Ranking nine arrangements of Li₃H⁸⁺ at R = 1 bohr

Two electrons (three for doublets and quartets) move in the continuum around fixed charges Z = 3, 3, 3 and 1. In atomic units Ĥ is the sum of h = −∇²/2 − ΣZ/r for each electron and the Coulomb energies among the electrons and among the centres. With R = 1, the shapes are:
(a) Li(1), Li(2), H and Li(3) lie on a line in that order, with spacing R (C∞v)
(b) Li(1), Li(2), Li(3) and H lie on a line in that order, with spacing R (C∞v)
(c) Li(1), Li(2), H and Li(3) lie on a line in that order, with spacings R, 2R/3 and R (C∞v)
(d) Li(1), Li(2), Li(3) and H lie on a line in that order, with spacings R, 2R/3 and R (C∞v)
(e) Li(1), Li(2), H and Li(3) lie on a line in that order, with spacings R, 3R/2 and R (C∞v)
(f) Li(1), Li(2), Li(3) and H lie on a line in that order, with spacings R, 3R/2 and R (C∞v)
(g) Li(1), Li(2), H and Li(3) lie on a line in that order, with spacings R, 2R and R (C∞v)
(h) Li(1), Li(2), Li(3) and H lie on a line in that order, with spacings R, 2R and R (C∞v)
(i) Li(1), Li(2) and Li(3) form an equilateral triangle, at a distance R from H at its centre (D3h)
How are their lowest singlets, triplets, doublets and quartets ordered?

Bounds are rounded outwards (lower ones down, upper ones up). Widths come from the printed bounds.

Each shape's own Coulomb energy, and certified bounds on its lowest one-electron levels, are:

shape | centres' energy | lower bounds on the levels of h
(a) | 2·3/1 + 9/1 + 3/2 + 9/2 + 9/3 = 24 | 1σ −10.290, 2σ −8.405, 3σ −8.065
(b) | 3/1 + 2·9/1 + 3/2 + 9/2 + 3/3 = 28 | 1σ −11.317, 2σ −9.695, 3σ −8.421
(c) | 3/0.6667 + 3/1 + 9/1 + 3/1.6667 + 9/1.6667 + 9/2.6667 ≈ 27.075 | 1σ −10.932, 2σ −8.907, 3σ −8.391
(d) | 9/0.667 + 3/1 + 9/1 + 3/1.667 + 9/1.667 + 3/2.667 ≈ 33.82 | 1σ −13.113, 2σ −10.122, 3σ −8.414
(e) | 3/1 + 9/1 + 3/1.5 + 3/2.5 + 9/2.5 + 9/3.5 ≈ 21.371 | 1σ −9.795, 2σ −7.904, 3σ −7.645
(f) | 3/1 + 9/1 + 9/1.5 + 3/2.5 + 9/2.5 + 3/3.5 ≈ 23.657 | 1σ −10.224, 2σ −8.762, 3σ −8.149
(g) | 3/1 + 9/1 + 3/2 + 3/3 + 9/3 + 9/4 = 19.75 | 1σ −9.511, 2σ −7.625, 3σ −7.352
(h) | 3/1 + 9/1 + 9/2 + 3/3 + 9/3 + 3/4 = 21.25 | 1σ −9.773, 2σ −8.034, 3σ −7.842
(i) | 3·3/1 + 3·9/1.7321 ≈ 24.588 | 1a₁′ −9.693, 1e′ −8.822, 2a₁′ −6.148

The electrons' repulsion is positive, so filling those levels gives a lower bound, called bare. Bazley's bound restores part of the repulsion, by the Cauchy–Schwarz inequality 1/r₁₂ ≥ (Q r₁₂ Q)⁻¹ on a set Q of orbital pairs. Correlated Gaussians give the upper bound. If that lies below Bazley's bound ρ on the next level of the same symmetry (or a later one, if several are treated together), their residual, weighted by the inverse kinetic energy, gives a third lower bound (Temple and Lehmann). The lowest singlet has no node and so is totally symmetric, while for other spins the lower bounds are taken over every symmetry and Gaussians are tried in the likeliest. The leading configurations' weights are uncertified. Energies below include the centres' own, unrounded. Each enclosure's width is divided by the difference between the table's highest and lowest upper bounds, and braces group overlapping enclosures.

singlet | lowest found | bare | Bazley | best enclosure | width
(a) | ¹Σ⁺ (1σ)² 96% | 3.420 | 4.841 | [4.966956, 4.967423] | 0.0065%
(b) | ¹Σ⁺ (1σ)² 95% | 5.366 | 6.742 | [6.828929, 6.829553] | 0.0087%
(c) | ¹Σ⁺ (1σ)² 95% | 5.211 | 6.714 | [6.819887, 6.820515] | 0.0087%
(d) | ¹Σ⁺ (1σ)² 98% | 7.599 | 9.307 | [9.440423, 9.440616] | 0.0027%
(e) | ¹Σ⁺ (1σ)² 97% | 1.781 | 3.187 | [3.304105, 3.304338] | 0.0032%
(f) | ¹Σ⁺ (1σ)² 92% | 3.209 | 4.577 | [4.69853, 4.69974] | 0.017%
(g) | ¹Σ⁺ (1σ)² 97% | 0.728 | 2.134 | [2.241334, 2.241476] | 0.0020%
(h) | ¹Σ⁺ (1σ)² 96% | 1.704 | 3.119 | [3.222590, 3.222997] | 0.0057%
(i) | ¹A₁′ (1a₁′)² 94% | 5.202 | 6.131 | [6.162668, 6.162805] | 0.0019%

So (g) < (h) < (e) < (f) < (a) < (i) < (c) < (b) < (d), with (g) the lowest of these by at least 0.981114. Of 36 comparisons with the upper bounds, the bare bounds settle 27, Bazley's 34 and the best 36. Without the centres' energy the order is (d) < (b) < (c) < (a) < (f) < (i) < (e) < (h) < (g).

triplet | lowest found | bare | Bazley | best enclosure | width
(a) | ³Σ⁺ 1σ 2σ 60% | 5.305 | 5.986 | [6.00888, 6.01179] | 0.035%
(b) | ³Σ⁺ 1σ 2σ 99% | 6.988 | 7.797 | [7.814488, 7.815061] | 0.0069%
(c) | ³Σ⁺ 1σ 2σ 90% | 7.236 | 7.998 | [8.01568, 8.01844] | 0.033%
(d) | ³Σ⁺ 1σ 2σ 98% | 10.590 | 11.518 | [11.550526, 11.550969] | 0.0053%
(e) | ³Σ⁺ 1σ 3σ 91% | 3.672 | 4.289 | [4.30657, 4.30751] | 0.011%
(f) | ³Σ⁺ 1σ 2σ 97% | 4.671 | 5.274 | [5.296634, 5.297415] | 0.0094%
(g) | ³Σ⁺ 1σ 3σ 99% | 2.614 | 3.192 | [3.24355, 3.24435] | 0.0096%
(h) | ³Σ⁺ 1σ 2σ 91% | 3.443 | 3.895 | [3.914838, 3.915534] | 0.0084%
(i) | ³E′ 1a₁′ 1e′ over 99% | 6.073 | 6.739 | [6.747855, 6.748067] | 0.0026%

So (g) < (h) < (e) < (f) < (a) < (i) < (b) < (c) < (d), with (g) the lowest of these by at least 0.670488. Of 36 comparisons with the upper bounds, the bare bounds settle 34, Bazley's 36 and the best 36. Without the centres' energy the order is (d) < (b) < (c) < (f) < (a) < (i) < (h) < (e) < (g).

doublet | lowest found | bare | Bazley | best enclosure | width
(a) | ²Σ⁺ | −4.985 | −2.369 | [−2.2978, −2.2290] | 1.2%
(c) | ²Σ⁺ | −3.696 | −0.727 | [−0.727, −0.596] | 2.3%
(d) | ²Σ⁺ | −2.523 | 1.155 | [1.3063, 1.3505] | 0.76%
(e) | ²Σ⁺ | −6.123 | −3.733 | [−3.6373, −3.6114] | 0.45%
(g) | ²Σ⁺ | −6.897 | −4.612 | [−4.4826, −4.4656] | 0.29%

No doublet was sought for (b), (f), (h) or (i). For the others (g) < (e) < (a) < (c) < (d), with (g) the lowest of these by at least 0.8283. Of 10 comparisons with the upper bounds, the bare bounds settle 3, Bazley's 10 and the best 10. Without the centres' energy the order is (d) < (c) < (a) < (e) < (g).

quartet | lowest found | bare | Bazley | best enclosure | width
(a) | ⁴Σ⁺ | −2.760 | −0.945 | [−0.87860, −0.86969] | 0.11%
(c) | ⁴Σ⁺ | −1.155 | 0.840 | [0.88318, 0.89197] | 0.11%
(d) | ⁴Σ⁺ | 2.176 | 4.884 | [4.9679, 4.9846] | 0.21%
(e) | ⁴Σ⁺ | −3.973 | −2.326 | [−2.27485, −2.26712] | 0.095%
(g) | ⁴Σ⁺ | −4.738 | −3.202 | [−3.12104, −3.11489] | 0.076%

No quartet was sought for (b), (f), (h) or (i). For the others (g) < (e) < (a) < (c) < (d), with (g) the lowest of these by at least 0.84004. Of 10 comparisons with the upper bounds, the bare bounds settle 7, Bazley's 10 and the best 10. Without the centres' energy the order is (d) < (c) < (a) < (e) < (g).